Ground-state bootstrap of an anharmonic well in a magnetic field

A spinless particle of unit mass and charge moves in ℝ³, with ħ = 1, in a uniform field B = 2 along z. H = ½(p − A)² + V, with A = ½B(−y, x, 0) and
  V = 0.5(x² − 3)² + 0.25y² + 2x²y² + (z − x/2)².
Bound the ground energy E₀ on both sides.

Bounds, including those on trial energies, are rounded outwards (lower ones down, upper ones up). Widths, growth factors and percentages come from the printed numbers, and keep two significant digits.

Expanded,
  H = 0.5p_x² + 0.5p_y² + 0.5p_z² − xp_y + yp_x + 0.5x⁴ + 2x²y² − 2.25x² − xz + 0.75y² + z² + 4.5.
Means are averaged over the symmetries y → −y with complex conjugation; (x, y, z) → (−x, −y, −z). The equations of motion are
  i[H, x] = p_x + y
  i[H, y] = p_y − x
  i[H, z] = p_z
  i[H, p_x] = p_y − 2x³ − 4xy² + 4.5x + z
  i[H, p_y] = −p_x − 4x²y − 1.5y
  i[H, p_z] = x − 2z
and stationarity gives
  O = xy: ⟨xp_y⟩ + ⟨yp_x⟩ − ⟨x²⟩ + ⟨y²⟩ = 0
  O = xp_x: ⟨p_x²⟩ + ⟨xp_y⟩ + ⟨yp_x⟩ − 2⟨x⁴⟩ − 4⟨x²y²⟩ + 4.5⟨x²⟩ + ⟨xz⟩ = 0
  O = yp_y: ⟨p_y²⟩ − ⟨xp_y⟩ − ⟨yp_x⟩ − 4⟨x²y²⟩ − 1.5⟨y²⟩ = 0
  O = zp_z: ⟨p_z²⟩ + ⟨xz⟩ − 2⟨z²⟩ = 0
No operator lowers the ground energy, so ⟨O†[H, O]⟩ ≥ 0:
  O = x − iy: −⟨xp_y⟩ + ⟨yp_x⟩ + ⟨x²⟩ + ⟨y²⟩ + 1 ≥ 0
  O = p_x + ip_y: −⟨p_x²⟩ − ⟨p_y²⟩ + 2⟨x³p_y⟩ − 4⟨x²yp_x⟩ + 4⟨xy²p_y⟩ − 4.5⟨xp_y⟩ − 1.5⟨yp_x⟩ − ⟨zp_y⟩ + 5⟨x²⟩ + 2⟨y²⟩ − 1.5 ≥ 0
  O = p_x − ip_y: ⟨p_x²⟩ + ⟨p_y²⟩ − 2⟨x³p_y⟩ + 4⟨x²yp_x⟩ − 4⟨xy²p_y⟩ + 4.5⟨xp_y⟩ + 1.5⟨yp_x⟩ + ⟨zp_y⟩ + 5⟨x²⟩ + 2⟨y²⟩ − 1.5 ≥ 0
  O = p_x − ix: −⟨p_x²⟩ + ⟨xp_y⟩ − ⟨yp_x⟩ − 2⟨x⁴⟩ − 4⟨x²y²⟩ + 7.5⟨x²⟩ + ⟨xz⟩ + 2⟨y²⟩ − 1.75 ≥ 0
  O = p_z − iz: −⟨p_z²⟩ + ⟨xz⟩ − 2⟨z²⟩ + 1.5 ≥ 0
Products of x and p are Weyl-ordered.

The lowest Landau level and V ≥ 0 give E₀ ≥ 1. With mixed moments, H equals 1.6 + 2x²y² + Σ v†Gv, where the positive pivots of G's Gaussian elimination show that it is a sum of squares:
  v = (x², 1), G = [0.5, −1.505; −1.505, 4.69], pivots ≈ 0.50, 0.16
    v†Gv = 0.5x⁴ − 3.01x² + 4.69
  v = (ip_z, p_y, ip_x, z, iy, x), G = [0.5, −0.09, 0, 0.67, 0, −0.24; −0.09, 0.5, −0.45, 0, −0.58, −0.5; 0, −0.45, 0.5, −0.16, 0.5, 0.54; 0.67, 0, −0.16, 1, −0.12, −0.5; 0, −0.58, 0.5, −0.12, 0.75, 0.63; −0.24, −0.5, 0.54, −0.5, 0.63, 0.76], pivots ≈ 0.50, 0.48, 0.081, 0.044, 0.035, 0.0081
    v†Gv = 0.5p_x² + 0.5p_y² + 0.5p_z² − xp_y + yp_x + 0.76x² − xz + 0.75y² + z² − 1.79
So E₀ ≥ 1.6.

By themselves, squares O†O with O above weight 2 add nothing, since their leading terms can't cancel. They count in the rows that impose both ⟨O†O⟩ ≥ 0 and ⟨O†[H, O]⟩ ≥ 0. The weights are 1 for x and y and 2 for z and each momentum. The table has the least and greatest ⟨H⟩ that the constraints allow, for all O up to a weight, from exactly checked semidefinite duals. The width between them is relative to E₀ − min V ≈ 4.13.

constraints | free moments | lower | upper | width | seconds
squares only | 15 | 1.81 | none | — | 0.06
both, weight 2 | 10 | 1.81 | 6.21 | 1.1 | 0.1
both, weight 3 | 34 | 3.98 | 5.39 | 0.34 | 0.3
both, weight 4 | 64 | 4.1252 | 4.191 | 0.016 | 2
both, weight 5 | 146 | 4.126585 | 4.1302 | 8.8×10⁻⁴ | 23
both, weight 6 | 236 | 4.126669 | 4.1279 | 3.0×10⁻⁴ | 220

A trial state with 24 oscillator states a mode gives E₀ ≤ 4.126685. With constraints left out at weight 4, each bound's distance from the opposite end of the best interval, [4.126669, 4.126685], grows by the factor in brackets:

restriction | lower | upper
momenta appear in no product | 3.57 (×370) | 5.80 (×26)
no product of two momenta | 4.102 (×17) | 4.52 (×6.1)
no O above weight 2 mixes variables | 3.44 (×460) | 5.77 (×26)
⟨O†[H, O]⟩ ≥ 0 only to weight 3, stationarity kept | 3.98 (×99) | 5.39 (×20)
⟨O†O⟩ only to weight 3 | 4.083 (×29) | 4.70 (×8.9)

With ⟨H⟩ at most the trial state's energy, the constraints bound other means, beside uncertified values.

mean of | certified at weight 4 | an optimum with squares only
L = xp_y − yp_x | [2.136, 2.172] | 2.36
x² + y² | [2.490, 2.511] | 3.27
x² − y² | [2.179, 2.197] | 2.73
(x² + y²)² | [7.704, 7.781] | not fixed

The trial states (x + iy)ᵐ exp(−(x² + y²)/4v − z²/1.4) have energies
  m = 0: 0.25/v + 729/140 − 1.5v + 3.5v² ≤ 5.790 at v = 0.42
  m = 1: 0.5/v + 589/140 − 3v + 10.5v² ≤ 5.872 at v = 0.34
At B = 0, weight 4 and a trial state put the ground energy in [3.9310, 3.9357], so the diamagnetic shift is in [0.19096, 0.19569]. Keeping the zero-field state adds B²⟨x² + y²⟩/8 ≈ 1.21, which is 520% above the shift's upper bound. In other fields, at weight 4:

B | E₀ | ⟨xp_y − yp_x⟩
1 | [3.984, 4.061] | [0.93, 1.07]
3 | [4.325, 4.371] | [3.28, 3.39]
4 | [4.578, 4.602] | [4.578, 4.634]